The order of the levels of the Debye-screened Cornell potential for bottom–charm mesons

In the continuum in three dimensions, H = −0.4∇² + V(r), in GeV and GeV⁻¹, for a reduced mass of 1.25, with V(r) = −0.5e^(−0.2r)/r + (1 − e^(−0.2r)). A level's label starts with its number of radial nodes plus one. In what order do the lowest levels come, and how short a proof does each step have?

Bounds are rounded outwards (lower ones down, upper ones up), and each staircase's heights away from the curve that it bounds, sometimes with an extra margin. Gaps between levels come from the printed numbers.

At a fixed energy ε, w = √r times the radial function obeys w″ = Qw in the variable ln r, with Q = (ℓ + ½)² + 2.5r²(V − ε). By Sturm's theorem its zeros count the sector's levels below ε, and raising Q can only remove zeros. So a staircase above Q can prove that one level is below ε, and a staircase below Q that the next is above. The table lists consecutive levels from a validated integration, with the running number of states, not counting spin. It then gives the gap to the next level, between the middles of their intervals and relative to the lower one's binding energy below V(∞) = 1, a separating ε, and the fewest steps found for the two staircases, with at most 60 each and round radii.

level | E between | states | gap | ε | steps
1s | 0.2249 and 0.2250 | 1 | 45% | 0.47 | 5 + 3
1p | 0.5699 and 0.5700 | 4 | 17% | 0.61 | 12 + 22
2s | 0.6440 and 0.6441 | 5 | 29% | 0.72 | 11 + 7
1d | 0.7458 and 0.7459 | 10 | 20% | 0.77 | 12 + 15
2p | 0.7973 and 0.7974 | 13 | 21% | 0.82 | 23 + 41
3s | 0.8401 and 0.8402 | 14 | 15% | 0.856 | 53 + 18
1f | 0.8635 and 0.8636 | 21 | 22% | 0.88 | 12 + 21
2d | 0.8939 and 0.8940 | 26 | 26% | 0.91 | 20 + 37
3p | 0.92146 and 0.92147 | 29 | – | – | –

Two of these pairs of staircases are written out below. On a step of height ±k², let a be k times its length in ln r. Then y = w′/w becomes k(y + k tanh a)/(k + y tanh a) for +k², and k(y − k tan a)/(k + y tan a) for −k². A finite first step starts w at y = k, and the last step adds a zero if it's entered with y < −k. A wall is an infinitely high step, which starts w at zero or ends the count. Each row gives the radius where a step ends, its height (proved in interval arithmetic), a, the new y and the zeros so far. The proof itself uses unrounded a and y.

For 2s < 0.72, Q = 0.05(5 + 14r²) − 1.25r(1 + 2r)e^(−0.2r), and a staircase above Q must give at least two zeros:
r | height | a | y | zeros
0.25 | 0.26 | – | 0.5099 | 0
0.47 | −0.15 | 0.2445 | 0.3111 | 0
0.7 | −0.63 | 0.3162 | 0.04558 | 0
0.93 | −1.23 | 0.3151 | −0.3117 | 0
1.25 | −1.9 | 0.4076 | −1.005 | 0
2.9 | −2.91 | 1.436 | 4.066 | 1
4.9 | −7.66 | 1.452 | −1.436 | 1
5.8 | −4.83 | 0.3706 | −3.069 | 1
7 | 2.19 | 0.2783 | −6.098 | 1
9.5 | 27.91 | 1.613 | 18.42 | 2
∞ | wall | – | – | 2

For 1d > 0.72, Q = 6.25 + 0.7r² + (−1.25r − 2.5r²)e^(−0.2r), and a staircase below Q must give no zeros:
r | height | a | y | zeros
1.6 | 1.94 | – | 1.393 | 0
2.25 | −0.07 | 0.09020 | 0.9274 | 0
2.85 | −1.57 | 0.2962 | 0.4446 | 0
5.4 | −2.78 | 1.066 | −1.734 | 0
6.4 | −0.39 | 0.1061 | −2.556 | 0
7.8 | 4.22 | 0.4064 | −3.391 | 0
∞ | 14.82 | – | k ≈ 3.850 | 0

For 1d < 0.77, Q = 6.25 + 0.575r² + (−1.25r − 2.5r²)e^(−0.2r), and a staircase above Q must give at least one zero:
r | height | a | y | zeros
1.35 | 6.26 | – | 2.502 | 0
1.9 | 2.54 | 0.5447 | 1.851 | 0
2.35 | 0.53 | 0.1547 | 1.412 | 0
2.75 | −1.03 | 0.1595 | 1.020 | 0
3.2 | −2.29 | 0.2293 | 0.5761 | 0
3.7 | −3.46 | 0.2701 | 0.05637 | 0
5.2 | −4.39 | 0.7131 | −1.716 | 0
6 | −2.41 | 0.2222 | −2.754 | 0
6.9 | 1.52 | 0.1723 | −4.110 | 0
8.2 | 10.32 | 0.5545 | −7.013 | 0
11 | 40.79 | 1.876 | 19.28 | 1
∞ | wall | – | – | 1

For 2p > 0.77, Q = 0.025(90 + 23r²) − 1.25r(1 + 2r)e^(−0.2r), and a staircase below Q must give at most one zero:
r | height | a | y | zeros
0.59 | 1.02 | – | 1.010 | 0
0.87 | 0.18 | 0.1648 | 0.7771 | 0
1.1 | −0.59 | 0.1802 | 0.5381 | 0
1.3 | −1.29 | 0.1897 | 0.2933 | 0
1.5 | −2.02 | 0.2034 | 0.0001360 | 0
1.75 | −2.93 | 0.2639 | −0.4623 | 0
2 | −3.83 | 0.2613 | −1.052 | 0
2.3 | −4.88 | 0.3087 | −2.071 | 0
2.7 | −6.15 | 0.3976 | −4.795 | 0
5.8 | −8.98 | 2.291 | −0.4895 | 1
6.4 | −7.05 | 0.2614 | −1.262 | 1
7.1 | −4.9 | 0.2298 | −2.054 | 1
8 | −1.38 | 0.1402 | −2.946 | 1
9.3 | 4.72 | 0.3271 | −3.954 | 1
∞ | 16.51 | – | k ≈ 4.063 | 1